Stability against breakup of an exciton on a neutral double donor with hole mass 1 and electron mass 50

Five point charges move in continuous three-dimensional space, with H = Σ pᵢ²/2mᵢ + Σᵢ<ⱼ qᵢqⱼ/rᵢⱼ and ħ = 1. Particles 1 to 5 have charges +2, −1, −1, −1, +1 and masses ∞, 50, 50, 50, 1. E is the bottom of the spectrum. No exclusion principle is imposed, as if identical particles were bosons or all had different internal states. Labels such as 12 name groups of particles. Is there a bound state, and by how much?

All bounds are rounded outwards (lower ones down, upper ones up), with T rounded up. Percentages come from the printed numbers and, except the first trial function's, are rounded down.

By the HVZ theorem the continuum starts at the lowest breakup into two fragments. A trial energy proves binding only against lower bounds on those. A fragment with no attraction counts as 0, and a pair with attraction −g/r and ν = 1/mᵢ + 1/mⱼ has −g²/(2ν). Triples are bounded below by a verified local energy (Barta) or by their pairs, and quadruples by a splitting into triples. Upper bounds come from Gaussians or from their own breakups. Rounded outwards:
12, 13, 14: g = 2, ν = 0.02, energy −100
25, 35, 45: g = 1, ν = 1.02, energy [−0.491, −0.490]
123, 124, 134: [−145.512, −145.186], at least 45% below its pair 12
125, 135, 145: [−100.163, −100.000], not shown to be below its pair 12
235, 245, 345: [−0.566, −0.563], at least 14% below its pair 25
1234: [−158.953, −152.557]
1235, 1245, 1345: [−151.314, −145.186]
2345: [−0.958, −0.563]

The breakups, up to symmetry, are:
fragments | their charges | energy
1234 + 5 | −1, +1 | [−158.953, −152.557]
123 + 45 | 0, 0 | [−146.003, −145.676]
1235 + 4 | +1, −1 | [−151.314, −145.186]
235 + 14 | −1, +1 | [−100.566, −100.563]
125 + 34 | +2, −2 | [−100.163, −100.000]
2345 + 1 | −2, +2 | [−0.958, −0.563]
234 + 15 | −3, +3 | 0
The lowest is 1234 + 5. If the lowest breakup has oppositely charged fragments, their 1/r tail binds them. So it's enough to get below the breakups whose fragments aren't oppositely charged, which lie at or above −146.003 (123 + 45). The fragments 1234 + 5 already do, so the system is bound whatever a trial function gives.

A first trial function is exp(−Σ aᵢⱼrᵢⱼ²), with a₁₂ = a₁₃ = a₁₄ = 1200, a₂₅ = a₃₅ = a₄₅ = 0.092 and the rest zero. Its kinetic energy is (3/2)Σaν ≈ (3/2)(3 × 1200 × 0.02 + 3 × 0.092 × 1.02) ≈ 108.4. Each ⟨1/r⟩ is √(8/(πΩ)), where Ω is the pair's resistance in a network of conductances aᵢⱼ: Ω₁₂ = Ω₁₃ = Ω₁₄ = 8.333×10⁻⁴, Ω₁₅ = 3.623, Ω₂₃ = Ω₂₄ = Ω₃₄ = 0.001667, Ω₂₅ = Ω₃₅ = Ω₄₅ = 3.624. The potential energy is −6 × 55.28 + 2 × 0.8384 + 3 × 39.08 − 3 × 0.8383 ≈ −215.3. The total, about −106.9, is 33% short of −158.953.

Sums of such Gaussians, symmetrized and with every aᵢⱼ locally optimized as a random search adds terms, under a growing cap on their widths, give in ball arithmetic the upper bounds U. Margins are relative, and rounded down.
Gaussians | U | margin below −158.953 | below −152.557 (no proof) | seconds
1 | −135.7 | −14.7% | −11.1% | 0.03
4 | −151.0 | −5.01% | −1.03% | 0.2
12 | −152.7 | −3.94% | 0.0937% | 1.0
35 | −152.992 | −3.76% | 0.285% | 3.0
100 | −153.050 | −3.72% | 0.323% | 9.8
300 | −153.056 | −3.71% | 0.327% | 53

The system is bound, as argued above. But U doesn't get below −158.953, so no least binding energy is proved. A separate splitting of H into triples gives E ≥ −167.01, so the binding energy is at most 14.5.

In the last trial state (⟨1/r⟩ is rounded so as to raise the energy, and ⟨r⟩ is uncertified):
pairs | qᵢqⱼ | ⟨1/r⟩ | ⟨r⟩ | ⟨r⟩ of the pair alone
12, 13, 14 | −2 | 68.555 | 0.0257 | 0.0150
15 | +2 | 0.99595 | 1.50 | –
23, 24, 34 | +1 | 35.405 | 0.0403 | –
25, 35, 45 | −1 | 0.99568 | 1.50 | 1.53
Its potential energy is thus V ≤ −306.11, and its kinetic energy is found to be T ≤ 2542.7/m₂ + 2542.7/m₃ + 2542.7/m₄ + 0.49633/m₅. For other masses the same state, best dilated, gives E ≤ −V²/(4T). That proves binding if it's below each breakup whose fragments don't have opposite charges, since a 1/r tail binds any that do. For a fragment of three or more, lighter particles keep the lower bound, and ones f times as heavy at worst multiply it by f. For example:
change | T | E ≤ | those breakups ≥ | verdict
m₂ × 0.5 | 203.92 | −114.87 | −146.01 (123 + 45) | undecided
m₂ × 0.9 | 158.71 | −147.60 | −146.01 (123 + 45) | bound
m₂ × 1.1 | 148.44 | −157.81 | −160.56 (123 + 45) | undecided
m₂ × 2 | 127.64 | −183.53 | −291.52 (123 + 45) | undecided